Conserved strings in an Ising model with transverse fields on some sites on a star with four arms

Each site has a spin ½ with Pauli matrices X, Y, Z, and a string is a product of these. Find the lowest eigenvalue E₀, and the next, of
  (a) H = −2Z₁Z₂ − 2Z₁Z₃ − 2Z₁Z₄ − 2Z₁Z₅ − 4X₂ − 3X₄
  (b) H = −Z₁Z₂ − Z₁Z₃ − Z₁Z₄ − Z₁Z₅ − 3X₁
  (c) H = −Z₁Z₂ − Z₁Z₃ − Z₁Z₄ − Z₁Z₅ − 3X₂
  (d) H = −Z₁Z₂ − Z₁Z₃ − Z₁Z₄ − Z₁Z₅ − 3X₃ − X₅

Lower bounds are rounded down. Percentages come from the rounded numbers as printed.

(a) A sum Σ aP of mutually anticommuting strings squares to Σ a², so it is at least −√(Σ a²). Splitting the terms into such groups,
  −4X₂ − 2Z₁Z₂ ≥ −√(16 + 4) = −2√5
  −3X₄ − 2Z₁Z₄ ≥ −√(9 + 4) = −√13
  −2Z₁Z₃ − 2Z₁Z₅ ≥ −4 (term by term)
and E₀ ≥ −4 − 2√5 − √13 ≥ −12.0777.

The independent strings q₁ = Z₁Z₃ and q₂ = Z₁Z₅ commute with each other and with every term, so each can be set to ±1. Since Z₁Z₃ = q₁, Z₁Z₅ = q₂,
  H = −2q₁ − 2q₂ − 2Z₁Z₂ − 4X₂ − 2Z₁Z₄ − 3X₄.
Here Z₁Z₂ and X₂ anticommute, and Z₁Z₄ and X₄ anticommute, while the two groups commute. In a sector both groups and their product are traceless, so each gives a square root with either sign.

Each row is a sector. Its lowest level is the constant, if any, minus the length of each vector of coefficients.
q₁ q₂ | constant | coefficients of Z₁Z₂, X₂ | coefficients of Z₁Z₄, X₄ | lowest level
+ + | −4 | (−2, −4) | (−2, −3) | −4 − 2√5 − √13 ≈ −12.078
+ − | 0 | (−2, −4) | (−2, −3) | −2√5 − √13 ≈ −8.078
− + | 0 | (−2, −4) | (−2, −3) | −2√5 − √13 ≈ −8.078
− − | 4 | (−2, −4) | (−2, −3) | 4 − 2√5 − √13 ≈ −4.078

Each choice of the q's and of the roots' signs holds two states. So E₀ = −4 − 2√5 − √13 ≈ −12.0777, with two states. The next level is −2√5 − √13, and the gap is 4. The first bound was already exact.

(b) Grouping the terms,
  −3X₁ − Z₁Z₂ ≥ −√(9 + 1) = −√10
  −Z₁Z₃ − Z₁Z₄ − Z₁Z₅ ≥ −3 (term by term)
and E₀ ≥ −3 − √10 ≥ −6.1623.

The independent strings q₁ = Z₂Z₃, q₂ = Z₂Z₄ and q₃ = Z₂Z₅ commute with each other and with every term, so each can be set to ±1. Since Z₁Z₃ = q₁·Z₁Z₂, Z₁Z₄ = q₂·Z₁Z₂, Z₁Z₅ = q₃·Z₁Z₂,
  H = (−1 − q₁ − q₂ − q₃)Z₁Z₂ − 3X₁.
Here Z₁Z₂ and X₁ anticommute. In a sector their sum is traceless, and gives a square root with either sign.

q₁ q₂ q₃ | coefficients of Z₁Z₂, X₁ | lowest level
+ + + | (−4, −3) | −5
+ + − | (−2, −3) | −√13 ≈ −3.606
+ − + | (−2, −3) | −√13 ≈ −3.606
+ − − | (0, −3) | −3
− + + | (−2, −3) | −√13 ≈ −3.606
− + − | (0, −3) | −3
− − + | (0, −3) | −3
− − − | (2, −3) | −√13 ≈ −3.606

Each choice of the q's and of the roots' signs holds two states. So E₀ = −5, with two states. The next level is −√13, and the gap is 5 − √13 ≈ 1.3944. The first bound was 23% too low.

(c) Grouping the terms,
  −3X₂ − Z₁Z₂ ≥ −√(9 + 1) = −√10
  −Z₁Z₃ − Z₁Z₄ − Z₁Z₅ ≥ −3 (term by term)
and E₀ ≥ −3 − √10 ≥ −6.1623.

The independent strings q₁ = Z₁Z₃, q₂ = Z₁Z₄ and q₃ = Z₁Z₅ commute with each other and with every term, so each can be set to ±1. Since Z₁Z₃ = q₁, Z₁Z₄ = q₂, Z₁Z₅ = q₃,
  H = −q₁ − q₂ − q₃ − Z₁Z₂ − 3X₂.
Here Z₁Z₂ and X₂ anticommute. In a sector their sum is traceless, and gives a square root with either sign.

q₁ q₂ q₃ | constant | coefficients of Z₁Z₂, X₂ | lowest level
+ + + | −3 | (−1, −3) | −3 − √10 ≈ −6.162
+ + − | −1 | (−1, −3) | −1 − √10 ≈ −4.162
+ − + | −1 | (−1, −3) | −1 − √10 ≈ −4.162
+ − − | 1 | (−1, −3) | 1 − √10 ≈ −2.162
− + + | −1 | (−1, −3) | −1 − √10 ≈ −4.162
− + − | 1 | (−1, −3) | 1 − √10 ≈ −2.162
− − + | 1 | (−1, −3) | 1 − √10 ≈ −2.162
− − − | 3 | (−1, −3) | 3 − √10 ≈ −0.162

Each choice of the q's and of the roots' signs holds two states. So E₀ = −3 − √10 ≈ −6.1623, with two states. The next level is −1 − √10, and the gap is 2. The first bound was already exact.

(d) Grouping the terms,
  −3X₃ − Z₁Z₃ ≥ −√(9 + 1) = −√10
  −X₅ − Z₁Z₅ ≥ −√(1 + 1) = −√2
  −Z₁Z₂ − Z₁Z₄ ≥ −2 (term by term)
and E₀ ≥ −2 − √2 − √10 ≥ −6.5765.

The independent strings q₁ = Z₁Z₂ and q₂ = Z₁Z₄ commute with each other and with every term, so each can be set to ±1. Since Z₁Z₂ = q₁, Z₁Z₄ = q₂,
  H = −q₁ − q₂ − Z₁Z₃ − 3X₃ − Z₁Z₅ − X₅.
Here Z₁Z₃ and X₃ anticommute, and Z₁Z₅ and X₅ anticommute, while the two groups commute. In a sector both groups and their product are traceless, so each gives a square root with either sign.

q₁ q₂ | constant | coefficients of Z₁Z₃, X₃ | coefficients of Z₁Z₅, X₅ | lowest level
+ + | −2 | (−1, −3) | (−1, −1) | −2 − √2 − √10 ≈ −6.576
+ − | 0 | (−1, −3) | (−1, −1) | −√2 − √10 ≈ −4.576
− + | 0 | (−1, −3) | (−1, −1) | −√2 − √10 ≈ −4.576
− − | 2 | (−1, −3) | (−1, −1) | 2 − √2 − √10 ≈ −2.576

Each choice of the q's and of the roots' signs holds two states. So E₀ = −2 − √2 − √10 ≈ −6.5765, with two states. The next level is −√2 − √10, and the gap is 2. The first bound was already exact.